The low levels of LiH₁₀¹²⁺ as a centred octagonal bipyramid

Nucleus 1 (charge 3) is at (0,0,0); nuclei 2–9 (charge 1) are at height z = 0, 1.2 from the z axis, at azimuths 0°, 45°, …, 315°; nucleus 10 (charge 1) is at (0,0,1.2); nucleus 11 (charge 1) is at (0,0,−1.2). They are held fixed. An electron in ℝ³, at distances r₁, …, r₁₁ from them, has H = −½Δ − 3/r₁ − 1/r₂ − … − 1/r₁₁ in atomic units. Which levels lie below −5.78, and in what order?

Bounds are rounded outwards (lower ones down, upper ones up). Gaps come from the printed bounds, as does the estimate's percentage error, which is rounded down.

The point group D₈h makes the sites within {2–9} and {10,11} equivalent. Its 14 symmetry sectors are named here by a function that belongs to each, about the centroid, (s) being the invariant one and φ the azimuth; (x,y), (xy), (xz), (xyz), (cos 3φ) and (z cos 3φ) are 2-fold. The second level of (s) is called 2(s). One s orbital on each of the 11 sites spans 3×(s), (x,y), (z), (xy), (cos 3φ) and (cos 4φ), and the 33 p orbitals span 2×(s), 4×(x,y), 3×(z), 2×(xy), 2×(xz), (xyz), 2×(cos 3φ), (z cos 3φ), (cos 4φ), (sin 4φ), (z cos 4φ) and (sin 8φ).

Charge 3 alone has shells at −9/2, −9/8 and −1/2, and the others add −8.33 at its site. First-order perturbation theory within each shell is uncertified, and its states needn't resemble the true ones. Matched to each sector's levels by rank, it puts 1(s) near −12.80, 1(x,y) near −7.573, 1(z) near −7.159, 2(s) near −6.550, 1(xy) near −3.866, 3(s) near −3.814 and 1(xz) near −3.755.

By Birman–Schwinger, the levels below −(3.4)²/2 are as many as the eigenvalues above 3.4 of Σ ZᵢPᵢₙ/n, where Zᵢ is site i's charge and Pᵢₙ projects on its shell n of Sturmians (hydrogen orbitals with exponent 3.4) in the inner product of −½Δ + 5.78. Past shell N, replacing 1/n by 0 can only lower that count, and by 1/(N+1) only raise it. The larger count is finite once 13/(N+1) < 3.4, from N = 3 on. Interval arithmetic gives these numbers of levels in each sector, and of states in all:
N | (s) | (x,y) | (z) | (xy) | (xz) | others | states | time
2 | ≥1 | ≥0 | ≥0 | ≥0 | ≥0 | ≥0 | ≥1 | 20 ms
3 | 1–8 | 0–5 | 0–5 | 0–4 | 0–3 | 0–9 | 1–51 | 50 ms
4 | 1–4 | 1–2 | 1–2 | 0–1 | 0–1 | 0–1 | 4–16 | 70 ms
6 | 3 | 1 | 1 | 1 | 1 | 0 | 10 | 0.1 s
So exactly 10 states, not counting spin, lie below −5.78.

Moving the exponent from 3.4 until a count changes encloses each level E.
level | N=4 (0.2 s) | N=8 (0.3 s) | N=15 (4.0 s) | functions | last gap/(−E)
1(s) | [−13.8, −11.0] | [−12.93, −12.68] | [−12.843, −12.799] | 600 | 0.3%
2(s) | [−9.2, −5.7] | [−8.28, −8.06] | [−8.206, −8.168] | 600 | 0.5%
3(s) | [−7.27, −4.68] | [−6.720, −6.656] | [−6.6993, −6.6898] | 600 | 0.1%
1(x,y) | [−9.21, −7.22] | [−8.956, −8.926] | [−8.9477, −8.9438] | 930 | 0.04%
1(z) | [−8.49, −6.86] | [−8.322, −8.300] | [−8.3157, −8.3133] | 524 | 0.03%
1(xy) | [−7.61, −4.68] | [−7.042, −6.974] | [−7.0269, −7.0205] | 916 | 0.09%
1(xz) | [−6.42, −4.13] | [−6.093, −6.073] | [−6.09012, −6.08958] | 796 | 0.009%
Of 18 pairs of levels in different sectors, these columns order 6, 18 and 18. N = 15 proves 1(s) < 1(x,y) < 1(z) < 2(s) < 1(xy) < 3(s) < 1(xz).

The first excitation, to 1(x,y), costs between 3.85 and 3.90. Among the pairs of levels in different sectors that the first-order estimate orders, these bounds confirm 18 and reverse none. The estimate −3.866 for 1(xy) is at least 44% too high.

With all lengths times 2, N = 15 gives 1(s) in [−8.76, −8.55], 1(x,y) in [−5.3630, −5.3575], 1(z) in [−5.1253, −5.1203], 2(s) in [−5.318, −5.260], 1(xy) in [−4.5985, −4.5885], 3(s) in [−4.448, −4.424] and 1(xz) in [−4.05755, −4.05682]. So on the way 1(z) crosses 2(s).